A massless particle in a harmonic trap with a Gaussian dimple: local-energy bounds for a nonlocal operator

In the continuum in three dimensions (ħ = c = 1), H = |p| + V(r), where |p| = √(−∇²) and V = r²/2 − e^(−0.5r²). Bound the lowest level E for ℓ = 0, ℓ = 1 and ℓ = 3. Gaps are relative to the kinetic energy.

Bounds are rounded outwards (lower ones down, upper ones up). Gaps come from the printed numbers.

Dividing out r^ℓ turns each sector into the radial problem in D = 3 + 2ℓ dimensions. The kernel of |p| is negative off the diagonal, so Barta's inequality survives: E ≥ inf L, with L = V + (|p|ψ)/ψ, for any positive ψ. Take ψ = z^h Q(z), with z = a²/(a² + r²), h = (D + 1)/2 and a polynomial Q. Since z^h is the Poisson kernel, |p| acts on it by a derivative in a, and further derivatives give |p|z^(h+j) = z^h Tⱼ(z)/a, with T₀ = 2hz − 1 and Tⱼ₊₁ = Tⱼ + [Tⱼ/2 − (1 − z)(hTⱼ + zTⱼ′)]/(h + j). For each number of terms, a is chosen anew and linear programs choose Q, which is rounded to integers, and interval arithmetic proves each infimum. The tables show L at a few radii, the Ritz upper bound from the same functions, and the gap between the two bounds.

For ℓ = 0, D = 3, and the recursion starts with T₀ = −1 + 4z, T₁ = −1/4 − 2z + 6z², T₂ = −1/8 − z/2 − 3z² + 8z³ and T₃ = −5/64 − z/4 − 3z²/4 − 4z³ + 10z⁴.
- a = 1.2 and Q = 1 give L = V + (−5 + 20z)/6 ≥ 1.02, tightest at r ≈ 1.0. This ψ has ⟨|p|⟩ = 5/4 and ⟨V⟩ ≈ 0.10053.
- a = 1.5 and Q = 1 + 2z give L = V + (−1 + 8z²)/Q ≥ 1.08, tightest at r ≈ 0.96.
- a = 2 and Q = 1 − 9z + 37z² give L = V + (−27 + 28z − 1320z² + 2368z³)/(16Q) ≥ 1.19, tightest at r ≈ 1.1.
- a = 2 and Q = 17 − 108z + 254z² − 71z³ give L = V + (−1037 + 11184z − 86832z² + 148224z³ − 45440z⁴)/(128Q) ≥ 1.2148, tightest at r ≈ 0.70.
- a = 2.5 and Q = 1 + 150z − 399z² + 1090z³ + 3011z⁴ + 2765z⁵ give L ≥ 1.21817, tightest at r ≈ 0.71 and 1.5.
terms | L(0.15) | L(0.5) | L(1) | L(2) | L(5) | lower | upper | gap | lower bound's time
1 | 1.47 | 1.25 | 1.03 | 1.91 | 11.85 | 1.02 | 1.351 | 23% | 6 ms
2 | 1.32 | 1.20 | 1.08 | 1.89 | 11.69 | 1.08 | 1.229 | 11% | 0.2 s
3 | 1.257 | 1.229 | 1.191 | 1.354 | 6.820 | 1.19 | 1.2186 | 2.0% | 0.3 s
4 | 1.2162 | 1.2152 | 1.2159 | 1.2153 | 11.60 | 1.2148 | 1.21859 | 0.27% | 0.4 s
6 | 1.21840 | 1.21823 | 1.21823 | 1.21903 | 3.008 | 1.21817 | 1.218276 | 0.0075% | 0.5 s
With up to eight terms Ritz reaches 1.218276, which leaves a gap of 0.0075% of the kinetic energy, itself about 1.41.

For ℓ = 1, D = 5, and the recursion starts with T₀ = −1 + 6z, T₁ = −1/6 − 2z + 8z², T₂ = −1/16 − 3z/8 − 3z² + 10z³ and T₃ = −1/32 − 3z/20 − 3z²/5 − 4z³ + 12z⁴.
- a = 1.5 and Q = 1 give L = V + (−2 + 12z)/3 ≥ 1.99, tightest at r ≈ 1.1. This ψ has ⟨|p|⟩ = 5/3 and ⟨V⟩ ≈ 0.67103.
- a = 1.2 and Q = 5 − 3z give L = V + (−15 + 120z − 80z²)/(4Q) ≥ 2.01, tightest at r ≈ 1.2.
- a = 2 and Q = 1 − 16z + 195z² give L = V + (−505 − 1686z − 34224z² + 93600z³)/(96Q) ≥ 2.098, tightest at r ≈ 1.3.
- a = 2 and Q = 28 − 241z + 680z² − 276z³ give L = V + (−2605 + 52368z − 456288z² + 948480z³ − 397440z⁴)/(240Q) ≥ 2.1523, tightest at r ≈ 0 and 1.3.
- a = 2.5 and Q = 1 + 542z − 2371z² + 1653z³ + 8504z⁴ − 605z⁵ give L ≥ 2.15756, tightest at r ≈ 1.4.
terms | L(0.2) | L(0.6) | L(1.2) | L(2.5) | L(6) | lower | upper | gap | lower bound's time
1 | 2.30 | 2.13 | 2.01 | 3.47 | 17.57 | 1.99 | 2.338 | 17% | 8 ms
2 | 2.17 | 2.21 | 2.02 | 3.34 | 17.46 | 2.01 | 2.227 | 11% | 0.2 s
3 | 2.296 | 2.212 | 2.100 | 2.735 | 10.884 | 2.098 | 2.1599 | 3.1% | 0.3 s
4 | 2.1542 | 2.1598 | 2.1530 | 2.1915 | 17.59 | 2.1523 | 2.15818 | 0.30% | 0.4 s
6 | 2.15764 | 2.15760 | 2.15759 | 2.15781 | 15.52 | 2.15756 | 2.157818 | 0.013% | 0.5 s
With up to eight terms Ritz reaches 2.157817, which leaves a gap of 0.013% of the kinetic energy, itself about 1.99.

For ℓ = 3, D = 9, and the recursion starts with T₀ = −1 + 10z, T₁ = −1/10 − 2z + 12z², T₂ = −1/40 − z/4 − 3z² + 14z³ and T₃ = −1/112 − z/14 − 3z²/7 − 4z³ + 16z⁴.
- a = 1.5 and Q = 1 give L = V + (−2 + 20z)/3 ≥ 3.45, tightest at r ≈ 1.6. This ψ has ⟨|p|⟩ = 3 and ⟨V⟩ ≈ 0.72089.
- a = 2 and Q = 1 + 3876z give L = V + (−1943 − 38710z + 232560z²)/(10Q) ≥ 3.55, tightest at r ≈ 1.4.
- a = 2.5 and Q = 16 − 72z + 91z² give L = V + (−443 + 11250z − 45480z² + 50960z³)/(100Q) ≥ 3.652, tightest at r ≈ 0.77 and 2.0.
- a = 2.5 and Q = 23 − 109z + 126z² + 48z³ give L = V + (−439 + 11566z − 47784z² + 44016z³ + 21504z⁴)/(70Q) ≥ 3.6583, tightest at r ≈ 1.4.
- a = 2 and Q = 1952 − 18525z + 62734z² − 81380z³ + 48501z⁴ − 11271z⁵ give L ≥ 3.66262, tightest at r ≈ 2.6.
terms | L(0.3) | L(0.8) | L(1.5) | L(4) | L(8) | lower | upper | gap | lower bound's time
1 | 4.83 | 4.12 | 3.47 | 8.15 | 31.56 | 3.45 | 3.721 | 9.3% | 7 ms
2 | 3.91 | 3.71 | 3.56 | 7.95 | 30.51 | 3.55 | 3.672 | 4.2% | 0.2 s
3 | 3.653 | 3.652 | 3.654 | 8.873 | 32.23 | 3.652 | 3.6716 | 0.67% | 0.3 s
4 | 3.6824 | 3.6681 | 3.6590 | 8.628 | 32.24 | 3.6583 | 3.66455 | 0.21% | 0.3 s
6 | 3.66448 | 3.66336 | 3.66306 | 7.908 | 32.22 | 3.66262 | 3.66429 | 0.057% | 0.6 s
With up to eight terms Ritz reaches 3.66425, which leaves a gap of 0.056% of the kinetic energy, itself about 2.91.

The step from ℓ = 0 to ℓ = 1 is between 0.93928 and 0.93965.